Frustrating spins 1 on a 7-site fragment of the face-centred cubic lattice

All 7 sites have spin s = 1. H = Σ J Sᵢ·Sⱼ over 10 bonds:
J = 1 on 1–5, 2–3, 3–4, 3–5, 3–6, 4–7, 5–7, 6–7
J = x on 3–7, 4–6
As x rises from 0, bound the first point x* at which the ground state's total spin changes.

Bounds are rounded outwards (lower ones down, upper ones up), and the intercepts and slopes of the states' lines are rounded up. Percentages come from the printed bounds.

Write H = A + xB. For x ≤ 0, Lieb–Mattis applies to the sublattices {1,3,7} and {2,4,5,6}, of spins 3×1 = 3 and 4×1 = 4, so S = 1. Let E be the lowest energy with S = 1, and F that of the other 7 sectors. Certified diagonalization (<0.1 s) gives, at x = 0:
S | multiplets | energy ≥ | slope ⟨B⟩ ≤
0 | 36 | −9.261 | 1.929
1 | 91 | −10.352 | 1.958
2 | 105 | −9.743 | 1.955
3 | 84 | −8.433 | 1.948
4 | 49 | −5.897 | 1.880
The 3 sectors left out have energy ≥ −2.317.

Split B into solvable pieces:
  S₃·S₇ ≥ −1×(1 + 1) = −2
  S₄·S₆ ≥ −1×(1 + 1) = −2
So B ≥ −2 − 2 = −4. By Weyl, F ≥ −9.743 − 4x while E's state at x = 0 gives E ≤ −10.351 + 1.958x, so x* ≥ 0.608/5.958 ≥ 0.102.

E and F are concave, so they lie above their chords and below their states' lines ⟨A⟩ + x⟨B⟩. The spin holds while one of E's lines is under F's chords, and has changed once one of F's lines is under E's chords.
x = 2: E ≥ −10.808 with line −3.615 − 3.596x, and F ≥ −10.284 (S = 0) with line −3.718 − 3.282x.
  −10.351 + 1.958x minus F's chord is −0.608 at 0 and 3.849 at 2, so x* ≥ 2×0.608/4.457 ≥ 0.27.
x = 1: E ≥ −8.424 with line −10.303 + 1.881x, and F ≥ −8.371 (S = 0) with line −8.1 − 0.27x.
  [0, 1] is safe: at worst, at 1, −8.422 < −8.371.
  −10.303 + 1.881x minus F's chord is −0.051 at 1 and 3.743 at 2, so x* ≥ 1 + 1×0.051/3.794 ≥ 1.01.
x = 1.5: E ≥ −9.057 with line −3.969 − 3.391x, and F ≥ −8.678 (S = 0) with line −3.958 − 3.146x.
  −10.303 + 1.881x minus F's chord is −0.051 at 1 and 1.1965 at 1.5, so x* ≥ 1 + 0.5×0.051/1.2475 ≥ 1.02.
x = 1.2: E ≥ −8.219 with line −7.288 − 0.775x, and F ≥ −8.439 (S = 0) with line −7.933 − 0.421x.
  −10.303 + 1.881x minus F's chord is −0.051 at 1 and 0.3932 at 1.2, so x* ≥ 1 + 0.2×0.051/0.4442 ≥ 1.022.
  −8.1 − 0.27x minus E's chord is 0.054 at 1 and −0.205 at 1.2, so x* ≤ 1 + 0.2×0.054/0.259 ≤ 1.042.
x = 1.03: E ≥ −8.3671 with line −10.2987 + 1.8755x, and F ≥ −8.3791 (S = 0) with line −8.0827 − 0.2877x.
  −10.2987 + 1.8755x minus F's chord is −0.0522 at 1 and 0.012165 at 1.03, so x* ≥ 1 + 0.03×0.0522/0.064365 ≥ 1.0243.
  −8.0827 − 0.2877x minus E's chord is 0.0536 at 1 and −0.011931 at 1.03, so x* ≤ 1 + 0.03×0.0536/0.065531 ≤ 1.0246.

So 1.0243 ≤ x* ≤ 1.0246. The width is 0.029% of the lower end, and Weyl's bound reached 10% of that end. Classical spins start to cant near 1.00. Further diagonalization finds a ground state with S = 0 at x = 1.03; S = 1 at x = 1.5, 2, 3, 5 and 10.